Thermal correlation of the spin-½ Kitaev model on the honeycomb lattice at T = 6

The infinite honeycomb lattice has sites A and B in each cell (x,y). With a bare letter meaning cell 0, the bonds of type 1 are the translates of A–B; those of type 2 are the translates of A–B(−1,0); those of type 3 are the translates of A–B(0,−1). Each site has Pauli matrices X, Y, Z, and H is the sum of XᵢXⱼ over bonds of type 1, YᵢYⱼ over bonds of type 2 and ZᵢZⱼ over bonds of type 3. Bound ⟨X₁X₂⟩, where spin 1 is on A and spin 2 is on B, in any equilibrium state at temperature T = 6 that has all of H's symmetries.

Bounds are rounded outwards (lower ones down, upper ones up), unless marked "about". Gaps come from the printed numbers.

In equilibrium no local operator a can lower the free energy, which gives the energy–entropy balance ⟨a†[H,a]⟩/T ≥ ⟨a†a⟩ ln(⟨a†a⟩/⟨aa†⟩). The right side is convex, and so at least its tangent (1 + t)⟨a†a⟩ − c⟨aa†⟩ whenever c ≥ eᵗ.

Number the nearby sites 3 = B(−1,0), 4 = B(0,−1), 5 = A(1,0), 6 = A(0,1). Then [H, X₁] = −2iZ₁Y₃ + 2iY₁Z₄ and [H, Z₁] = −2iY₁X₂ + 2iX₁Y₃, and so on. Symmetry, with complex conjugation, reduces the averages needed below to m₁ = ⟨X₁X₂⟩, m₂ = ⟨Z₁Z₂⟩ and m₃ = ⟨X₂X₃⟩. Each inequality is scaled to whole numbers.

For a lower bound:
a = −iY₂ + X₁Z₂ − iY₁ + Z₁X₂ has ⟨a†a⟩ = 4 − 4m₁ + 8m₂, ⟨aa†⟩ = 4 + 4m₁ and ⟨a†[H,a]⟩ = 8 − 24m₁ + 16m₂ − 16m₃, and with t = 1/2, c = 5/3 gives 3 + 13m₁ − 14m₂ − 4m₃ ≥ 0.
a = −iY₂ + X₁Z₂ + iY₁ − Z₁X₂ has ⟨a†a⟩ = 4 − 4m₁ − 8m₂, ⟨aa†⟩ = 4 + 4m₁ and ⟨a†[H,a]⟩ = 8 − 24m₁ − 16m₂ + 16m₃, and with t = 1/2, c = 5/3 gives 3 + 13m₁ + 14m₂ + 4m₃ ≥ 0.
Added with weights 1, 1, these make 6 + 26m₁ ≥ 0. So m₁ ≥ −3/13, about −0.231.

For an upper bound:
a = −iY₂ − X₁Z₂ has ⟨a†a⟩ = 2 + 2m₁, ⟨aa†⟩ = 2 − 2m₁ and ⟨a†[H,a]⟩ = −4 − 12m₁, and with t = −1/4, c = 11/14 gives −25 − 213m₁ ≥ 0.
So m₁ ≤ −25/213, about −0.117.

Imposing this for every a on k connected sites, at 12 equally spaced t up to ±0.6875, with stationarity and positive density matrices on k + 1 sites, is a semidefinite program. Gaps are relative to the size of a 14-site cluster's uncertified −0.16.
k | shapes of k sites | unknown averages | m₁ ≥ | m₁ ≤ | gap | time
1 | 1 | 2 | −1.000 | 0.003 | 627% | 0.07 s
2 | 1 | 4 | −0.220 | −0.122 | 61% | 0.07 s
3 | 1 | 41 | −0.199 | −0.130 | 43% | 0.3 s

At k = 3, the range is [−0.578, 0.578] without the balance inequalities, [−0.323, −0.130] with only the negative t, [−0.199, −0.111] with only the positive t, and [−0.200, −0.128] with four t up to ±0.5625. Leaving out stationarity changes neither end by as much as 0.001. At other temperatures, with the t spaced to suit, it is [−0.045, −0.038] at T = 24, [−0.093, −0.073] at T = 12, [−0.407, −0.204] at T = 3 and [−0.578, −0.277] at T = 3/2.